Two-electron density-matrix bounds for oxalyl fluoride (C₂F₂O₂), (12e, 12o)

The model geometry is planar C2h, with these bond lengths in Å: C1–F1, C2–F2 1.34; C1–O1, C2–O2 1.18; C1–C2 1.53. Angles: F1–C1–C2 110°, O1–C1–C2 128°. Dihedral: F1–C1–C2–F2 180°. H is the Coulomb Hamiltonian of 12 electrons in the 12 natural orbitals of a ¹Ag CASSCF/cc-pVDZ solution, with 17 inner orbitals (8 ag, 1 bg, 1 au, 7 bu) kept full. This finite model is defined by its integrals in double precision, and its lower bounds say nothing about the continuum.

Orbitals (C2h labels; main atomic weights):
1 (bu): σ(C–F, C–O); O 2p 45%, C 2s 23%, F 2p 19%
2 (ag): σ(C–O); O 2p 50%, C 2p 20%
3 (bu): σ(C–F, C–O); F 2p 50%, C 2p 28%
4 (ag): σ(C–F); F 2p 57%, C 2p 25%
5 (au): π(C–O, C–C); O 2p 56%, C 2p 41%
6 (bg): π(C–O); O 2p 71%, C 2p 28%
7 (au): π*(C–O); C 2p 52%, O 2p 42%
8 (bg): π*(C–O, C–C); C 2p 64%, O 2p 27%
9 (bu): σ*(C–F, C–O, C–C); C 2s 46%, F 2p 17%, C 2p 11%
10 (ag): σ*(C–F, C–O); C 2s 33%, C 2p 24%, O 2p 12%, non-valence 10%
11 (bu): σ*(C–F, C–O); C 2p 44%, O 2p 17%, non-valence 16%
12 (ag): σ*(C–F, C–O); C 2p 53%, O 2p 13%, non-valence 13%

The determinant Φ with occupations |222222000000⟩ lies at −424.3547 hartree. E is H's lowest singlet eigenvalue, in millihartree (mEh) from there, and −E will be called the correlation energy. How closely does each positivity condition bound E, and what does it forbid?

Energy bounds are rounded outwards (lower ones down, upper ones up). The gaps and percentages that follow come from the printed numbers, and are rounded down where marked ≥.

⟨H⟩ is linear in the one- and two-electron density matrices (the moments), so its minimum under conditions that every state obeys is a lower bound, here certified in interval arithmetic. The minimizing moments are called the optimum. With annihilators a, occupations n = a†a and their total N, ⟨B†B⟩ ≥ 0 for any linear combination B of monomials aa (D), a†a† (Q) or a†a (G). For aaa (T1) or a†aa (T2), the three-electron terms cancel in ⟨B†B + BB†⟩ ≥ 0. The moments are spin-invariant, and obey the sum rules ⟨X(N − 12)⟩ = ⟨XS_z⟩ = 0 for X = 1 or a†a. So the 12 electrons form 21 singlet and 45 triplet pairs, as do the 12 holes. The 1,446 distinct moments fill blocks of these sizes.
operators | Ag | Bg | Au | Bu
D, Q, spin 0 | 26 | 16 | 16 | 20
D, Q, spin 1 | 14 | 16 | 16 | 20
G, spin 0 | 40 | 32 | 32 | 40
G, spin 1 | 40 | 32 | 32 | 40
T1, spin 1/2 | 148 | 138 | 138 | 148
T1, spin 3/2 | 52 | 58 | 58 | 52
T2, spin 1/2 | 448 | 416 | 416 | 448
T2, spin 3/2 | 200 | 196 | 196 | 200

H couples Φ by V = 182 mEh to a function with occupations |222211110000⟩ that lies Δ = 1576 above it, so those two alone reach about Δ/2 − √(V² + Δ²/4) = −21. Full CI (57,008 ¹Ag functions) gives a state Ψ with the leading weights |222222000000⟩ 0.904, |222211110000⟩ 0.021, |222220200000⟩ 0.010, |222202200000⟩ 0.0070, |222220020000⟩ 0.0037, |222202020000⟩ 0.0032 and occupations 1.983, 1.981, 1.979, 1.978, 1.944, 1.935, 0.072, 0.048, 0.025, 0.021, 0.018, 0.015. Ψ proves E ≤ −192.782 and is numerically exact, so a lower bound's gap to that is its own slack. Among cheaper upper bounds, CISD (193 functions) gives −179.0, CISDT (1,523 functions) gives −179.5 and CISDTQ (7,174 functions) gives −192.29.

In the ladder, Pauli caps each spin orbital at one electron. An eigenvalue is the least value of a condition's mean square over B with coefficients of norm 1, and the last column has those below −10⁻⁵ of the next two conditions, at each optimum.
conditions | E ≥ | gap | gap over −E | seconds | eigenvalues
D | −14890 | 14697.218 | 7624% | 1.4 | Q −5.0, G −30
D+Pauli | −10397 | 10204.218 | 5293% | 1.6 | Q −1.0, G −10
DQ | −4140 | 3947.218 | 2048% | 1.8 | G −5.0, T1 −0.50
DG | −207.02 | 14.238 | 7.4% | 2.5 | Q −0.022, T1 −0.020
DQG | −204.23 | 11.448 | 5.9% | 2.8 | T1 −0.0065, T2 −0.010
DQG+T1 | −196.37 | 3.588 | 1.9% | 6.4 | T2 −0.0028
DQG+T2 | −193.136 | 0.354 | 0.18% | 48 | –
DQG+T1+T2 | −193.136 | 0.354 | 0.18% | 54 | –

D alone lets orbital 2 [σ(C–O)] hold 4.71 electrons, and Pauli closes 31% of the D gap.

The D+Pauli optimum violates Q, for example on orbitals 2 [σ(C–O)] and 4 [σ(C–F)]. For B = a†₂↑a†₄↑, B†B = (1−n₂↑)(1−n₄↑) = 1 − n₂↑ − n₄↑ + n₂↑n₄↑ has the rounded mean 0.000 in Ψ, but −0.987 in that optimum. In all, Q closes 61% of the D+Pauli gap. Imposing this inequality alone gives E ≥ −10221, or 2.8% of the gain from Q. All of Q on these 2 orbitals gives E ≥ −10162, or 3.8% of that gain.

The DQ optimum violates G, for example on orbitals 2 [σ(C–O)] and 5 [π(C–O, C–C)]. For B = a†₂↑a₅↑, B†B = (1−n₂↑)n₅↑ = n₅↑ − n₂↑n₅↑ has the mean 0.009 in Ψ, but −1.307 in that optimum. In all, G closes 99.7% of the DQ gap. Imposing this inequality alone gains next to nothing. All of G on these 2 orbitals gains next to nothing.

The DG optimum violates Q, for example on orbitals 3 [σ(C–F, C–O)], 4 [σ(C–F)], 5 [π(C–O, C–C)], 6 [π(C–O)], 7 [π*(C–O)] and 8 [π*(C–O, C–C)]. Take B₁ = a†₇↑a†₈↓, B₂ = a†₅↑a†₆↓ and B₃ = a†₃↑a†₄↓.
rounded mean of | Ψ | DG
B₁†B₁ = (1−n₇↑)(1−n₈↓) = 1 − n₇↑ − n₈↓ + n₇↑n₈↓ | 0.9517 | 0.9468
B₂†B₂ = (1−n₅↑)(1−n₆↓) = 1 − n₅↑ − n₆↓ + n₅↑n₆↓ | 0.0119 | 0.0124
B₃†B₃ = (1−n₃↑)(1−n₄↓) = 1 − n₃↑ − n₄↓ + n₃↑n₄↓ | 0.0033 | 0.0031
B₁†B₂ = a₈↓a₇↑a†₅↑a†₆↓ = a†₅↑a†₆↓a₈↓a₇↑ | −0.0765 | −0.0782
B₁†B₃ = a₈↓a₇↑a†₃↑a†₄↓ = a†₃↑a†₄↓a₈↓a₇↑ | −0.0016 | −0.0150
B₂†B₃ = a₆↓a₅↑a†₃↑a†₄↓ = a†₃↑a†₄↓a₆↓a₅↑ | 0.0005 | −0.0067
For B = B₁ + 7B₂ + 8B₃, the last column gives ⟨B†B⟩ = 0.9468 + 49×0.0124 + 64×0.0031 − 14×0.0782 − 16×0.0150 − 112×0.0067 = −0.3324, against 0.7054 in Ψ. In all, Q closes 20% of the DG gap. Imposing this 3×3 block alone gains next to nothing. All of Q on these 6 orbitals gives E ≥ −206.90, or 4.3% of the gain from Q.

The DQG optimum violates T1, for example on orbitals 1 [σ(C–F, C–O)], 8 [π*(C–O, C–C)] and 11 [σ*(C–F, C–O)]. Take B₁ = a₁₁↑a₈↑a₁↓ and B₂ = a₁₁↑a₈↓a₁↑ (braces are anticommutators).
rounded mean of | Ψ | DQG
{B₁†, B₁} = n₁↓n₈↑n₁₁↑ + (1−n₁↓)(1−n₈↑)(1−n₁₁↑) = 1 − n₁↓ − n₈↑ − n₁₁↑ + n₁↓n₈↑ + n₁↓n₁₁↑ + n₈↑n₁₁↑ | 0.0068 | 0.0005
{B₂†, B₂} = n₁↑n₈↓n₁₁↑ + (1−n₁↑)(1−n₈↓)(1−n₁₁↑) | 0.0068 | 0.0002
{B₁†, B₂} = [n₁₁↑ + (1−n₁₁↑)]a†₁↓a†₈↑a₈↓a₁↑ = a†₁↓a†₈↑a₈↓a₁↑ | 0.0005 | 0.0014
In the last column the cross term's size exceeds the Cauchy–Schwarz limit √(0.0005×0.0002) = 0.0003. For B = B₁ − B₂, ⟨B†B + BB†⟩ = 0.0005 + 0.0002 − 2×0.0014 = −0.0021, against 0.0126 in Ψ. In all, T1 closes 69% of the DQG gap. Imposing this 2×2 block alone gains next to nothing. All of T1 on these 3 orbitals gains next to nothing.

The DQG optimum violates T2, for example on orbitals 1 [σ(C–F, C–O)], 5 [π(C–O, C–C)], 6 [π(C–O)], 7 [π*(C–O)], 8 [π*(C–O, C–C)] and 9 [σ*(C–F, C–O, C–C)]. Take B₁ = a†₁↓a₉↑a₈↑, B₂ = a†₈↓a₇↑a₅↑ and B₃ = a†₈↓a₈↑a₆↑, with {B₁†, B₂} = 0.
rounded mean of | Ψ | DQG
{B₁†, B₁} = (1−n₁↓)n₈↑n₉↑ + n₁↓(1−n₈↑)(1−n₉↑) = n₁↓ − n₁↓n₈↑ − n₁↓n₉↑ + n₈↑n₉↑ | 0.9585 | 0.9707
{B₂†, B₂} = n₅↑n₇↑(1−n₈↓) + (1−n₅↑)(1−n₇↑)n₈↓ | 0.0177 | 0.0260
{B₃†, B₃} = n₆↑n₈↑(1−n₈↓) + (1−n₆↑)(1−n₈↑)n₈↓ | 0.0129 | 0.0071
{B₁†, B₃} = [n₈↑ + (1−n₈↑)]a†₈↓a†₉↑a₆↑a₁↓ = a†₈↓a†₉↑a₆↑a₁↓ | −0.0100 | −0.0354
{B₂†, B₃} = [(1−n₈↓) + n₈↓]a†₅↑a†₇↑a₈↑a₆↑ = a†₅↑a†₇↑a₈↑a₆↑ | −0.0138 | −0.0141
For B = B₁ + 8B₂ + 16B₃, the last column gives ⟨B†B + BB†⟩ = 0.9707 + 64×0.0260 + 256×0.0071 − 32×0.0354 − 256×0.0141 = −0.2901, against 1.5409 in Ψ. In all, T2 closes 97% of the DQG gap. Imposing this 3×3 block alone gives E ≥ −204.21, or 0.2% of the gain from T2. All of T2 on these 6 orbitals gives E ≥ −203.79, or 4.0% of that gain.

T2 closes 90% of the DQG+T1 gap. Its eigenvalue −0.0028 at that optimum belongs to B = 0.28 a†₆↑a₇↑a₅↑ + 0.25 a†₈↓a₇↓a₇↑ + 0.25 a†₆↓a₇↑a₅↓ + 0.21 a†₅↑a₇↑a₆↑ + 0.21 n₈↓a₈↑ + …

The optima's moments, here and above, are uncertified. In this selection, n with no arrow counts both spins, and S is an orbital's spin.
rounded mean of | Ψ | DQG+T1+T2 | DQG+T1 | DQG | DQ
n₁ | 1.983 | 1.982 | 1.982 | 1.979 | 1.000
n₂ | 1.981 | 1.981 | 1.980 | 1.979 | 1.000
n₃ | 1.979 | 1.979 | 1.978 | 1.979 | 1.000
n₄ | 1.978 | 1.978 | 1.977 | 1.977 | 1.000
n₅ | 1.944 | 1.944 | 1.943 | 1.940 | 1.000
n₆ | 1.935 | 1.935 | 1.932 | 1.925 | 1.000
n₇ | 0.072 | 0.072 | 0.077 | 0.084 | 1.000
n₈ | 0.048 | 0.048 | 0.049 | 0.052 | 1.000
n₉ | 0.025 | 0.025 | 0.027 | 0.027 | 1.000
n₁₀ | 0.021 | 0.021 | 0.022 | 0.022 | 1.000
n₁₁ | 0.018 | 0.018 | 0.019 | 0.020 | 1.000
n₁₂ | 0.015 | 0.015 | 0.015 | 0.016 | 1.000
a†₇↑a†₇↓a₆↓a₆↑ | −0.102 | −0.102 | −0.108 | −0.130 | 0.000
a†₇↑a†₇↓a₅↓a₅↑ | −0.084 | −0.085 | −0.083 | −0.079 | 0.000
a†₈↑a†₈↓a₆↓a₆↑ | −0.062 | −0.062 | −0.060 | −0.049 | 0.000
S₅·S₆ | −0.017 | −0.017 | −0.016 | −0.013 | 0.010
S₇·S₈ | −0.017 | −0.016 | −0.016 | −0.014 | 0.008

So −193.136 ≤ E ≤ −192.782. CISD provably holds at least 179.0/204.23 ≥ 87.6% of the correlation energy by DQG, and 179.0/193.136 ≥ 92.6% by DQG+T1+T2.